A band-filling lower bound for the attractive Hubbard model on the square lattice at n = 1/2

Spin-½ electrons move on an infinite two-dimensional lattice. The bond vectors, in the lattice basis, are (1,0), (0,1). Each site has four bonds.

  H = −Σ_bonds t T_ij + Σ_sites U d_i,

with T_ij = Σ_σ (c†_iσ c_jσ + h.c.), n_i = n_i↑ + n_i↓ and d_i = n_i↑ n_i↓. Here t = 1 and U = −2. There are n = 1/2 electrons per site, and e is the ground-state energy per site. How well does Pauli's principle for the Hubbard operators bound e?

Bounds are rounded outwards (lower ones down, upper ones up). Gaps and percentages come from the printed numbers.

All sites are equivalent, so a ground state averaged over lattice symmetries and spin rotations has ⟨n_iσ⟩ = 1/4. Split c_σ into ξ_σ = c_σ(1 − n_−σ) and η_σ = c_σ n_−σ. Their mean anticommutators are 3/4 and 1/4, with no cross term. On a site Σ_σ η†η = 2d and ξ†η = 0, so for any μ and λ, H − μN is a quadratic form in (ξ, η). Each level ε of the hopping matrix gives it the block [[ε − μ, ε − λ], [ε − λ, ε − μ − 1]]. Since 0 ≤ A†A ≤ {A, A†} for any sum A of these operators, the matching block of occupations lies between 0 and diag(3/4, 1/4). Its least energy f is the sum of the negative eigenvalues of that diagonal matrix times the form's block. They solve E² − τE + D = 0, with τ the product's trace and D its determinant. With both spins,
  e ≥ 0.5μ + 2 avg f(ε),
where avg is the mean over the levels.

The band is ε = −2 cos k₁ − 2 cos k₂. Let w sum the products of t over the walks of j steps from the origin to each site. By j:
    1: 1 on (−1,0), (0,−1), (0,1), (1,0). Σw² = 4.
    2: 4 on (0,0); 2 on (−1,−1), (−1,1), (1,−1), (1,1); 1 on (−2,0), (0,−2), (0,2), (2,0). Σw² = 36.
    3: 9 on (−1,0), (0,−1), (0,1), (1,0); 3 on (−2,−1), (−2,1), (−1,−2), (−1,2), (1,−2), (1,2), (2,−1), (2,1); 1 on (−3,0), (0,−3), (0,3), (3,0). Σw² = 400.
    4: 36 on (0,0); 24 on 4 sites; 16 on 4 sites; 6 on 4 sites; 4 on 8 sites; 1 on 4 sites. Σw² = 4900.
    5: 100 on 4 sites; 50 on 8 sites; 25 on 4 sites; 10 on 8 sites; 5 on 8 sites; 1 on 4 sites. Σw² = 63504.
    6: 400 on (0,0); 300 on 4 sites; 225 on 4 sites; 120 on 4 sites; 90 on 8 sites; 36 on 4 sites; 20 on 4 sites; 15 on 8 sites; 6 on 8 sites; 1 on 4 sites. Σw² = 853776.
The moment M_j = avg ε^j is (−1)^j w at the start, and M_2j = Σw². So M_2 = 4, M_4 = 36, M_6 = 400 and M_8 = 4900, and odd ones vanish.

A site's |t| add up to 4, so x = ε/4 lies in [−1, 1], and any polynomial p(x) ≤ f there gives a bound. It suffices that p ≤ 0, p ≤ τ and p² − τp + D ≥ 0, which exact root isolation confirms. The mean of x^j is M_j/4^j, shown rounded where it is long.
  μ = −1.5, λ = −0.9: τ = ε + 1.25, D = 0.0375ε − 0.01125, p = −1.71x² + 0.984x − 0.142, and −0.75 + 2(−0.142 − 1.71 × 0.25) gives e ≥ −1.8890.
  μ = −2.2, λ = −1.6: τ = ε + 1.95, D = 0.0375ε + 0.015, p = −0.697x⁴ + 1.224x³ − 0.621x² + 0.073x − 0.004, and −1.1 + 2(−0.004 − 0.621 × 0.25 − 0.697 × 0.14063) gives e ≥ −1.6146.
  μ = −1.9, λ = −1.3: τ = ε + 1.65, D = 0.0375ε + 0.00375, p = 1.274x⁶ − 1.174x⁵ − 1.765x⁴ + 2.369x³ − 0.715x² + 0.01x − 0.001, and −0.95 + 2(−0.001 − 0.715 × 0.25 − 1.765 × 0.14063 + 1.274 × 25/256) gives e ≥ −1.5571.
For the last, with each entry rounded from its exact value:
ε | τ | D | roots | f | p
−4 | −2.350 | −0.146 | −2.411, 0.061 | −2.411 | −2.412
−3 | −1.350 | −0.109 | −1.426, 0.076 | −1.426 | −1.463
−2 | −0.350 | −0.071 | −0.494, 0.144 | −0.494 | −0.535
−1 | 0.650 | −0.034 | −0.048, 0.698 | −0.048 | −0.091
0 | 1.650 | 0.004 | 0.002, 1.648 | 0 | −0.001
1 | 2.650 | 0.041 | 0.016, 2.634 | 0 | −0.014
2 | 3.650 | 0.079 | 0.022, 3.628 | 0 | −0.006
3 | 4.650 | 0.116 | 0.025, 4.625 | 0 | −0.007
4 | 5.650 | 0.154 | 0.027, 5.623 | 0 | −0.002

Upper bounds come from trial states. Uncorrelated sites, filled at random so as to minimize just the on-site terms, have energy −0.5. A BCS state (on-site pair amplitudes up to 0.07) gives e ≤ −1.4392. Separate strips holding 7/8 of the bonds, in matrix-product states of bond dimension 50, give e ≤ −1.3474. A gap is the distance from a lower bound to −1.4392, relative to the energy −0.5 + 1.4392 = 0.9392 gained over the uncorrelated sites.

Higher degrees use longer walks:
highest degree allowed | μ | λ | lower bound | gap | seconds
2 | −1.5 | −0.9 | −1.8890 | 48% | 0.2
4 | −2.2 | −1.6 | −1.6146 | 19% | 0.2
6 | −1.9 | −1.3 | −1.5571 | 13% | 0.2
8 | −1.8 | −1.19 | −1.5372 | 10% | 0.3
12 | −1.85 | −1.29 | −1.5210 | 8.7% | 0.3
16 | −1.8 | −1.22 | −1.5151 | 8.1% | 0.4
24 | −1.79 | −1.23 | −1.5115 | 7.7% | 0.9

Bounding the two parts of H separately gives −1.3207 for the free band (at degree 24) and −0.5 for the on-site term, or −1.8207 together, a gap of 41%. The table's last row closes 81% of that. With λ = μ, so that no multiple of ξ†η = 0 is added to H − μ Σ c†c, degree 24 gives −1.7377 in place of −1.5115.

Anderson's bound instead spreads one cell of H − μN over equivalent terms of an operator h on the sites 00 01 02 10 11 12, numbered from 1, and takes its lowest level over all particle numbers. Sites are named by position, so 10 is the site at (1,0). The best weights, at μ = −2.093, round to
  h = −1.343(T_12 + T_23 + T_45 + T_56)/4 − 0.275(T_14 + T_36)/2 − 0.382 T_25 − 0.018(d_1 + d_3 + d_4 + d_6)/4 − 1.982(d_2 + d_5)/2 + 0.556(n_1 + n_3 + n_4 + n_6)/4 + 1.537(n_2 + n_5)/2.
With 0, 1, 2, … electrons the lowest levels are about 0.00, −0.32, −0.730, −0.729, −0.730, −0.729, −0.730, −0.46, −0.18, 0.26, 0.61, 1.49, 2.19. The proved minimum gives e ≥ −0.7298 − 2.093 × 0.5 = −1.7763. A separate certificate, not shown, has less rounded coefficients, and its own minimum over all particle numbers gives −1.7762.
Below, U varies, and new upper bounds are from mean-field states.
U | separate parts | degree 24 | cluster | upper bound
−0.5 | −1.4457 | −1.3563 | −1.6404 | −1.3439
−1 | −1.5707 | −1.4009 | −1.6808 | −1.3752
−2 | −1.8207 | −1.5115 | −1.7762 | −1.4392
−4 | −2.3207 | −1.8000 | −2.0121 | −1.6395
−8 | −3.3207 | −2.5347 | −2.6429 | −2.3592
The cluster never beats the degree-24 bound here.

Result: −1.5115 ≤ e ≤ −1.4392, a gap of 7.7%. The lower bound comes from band filling at degree 24, by a separate certificate that is not shown.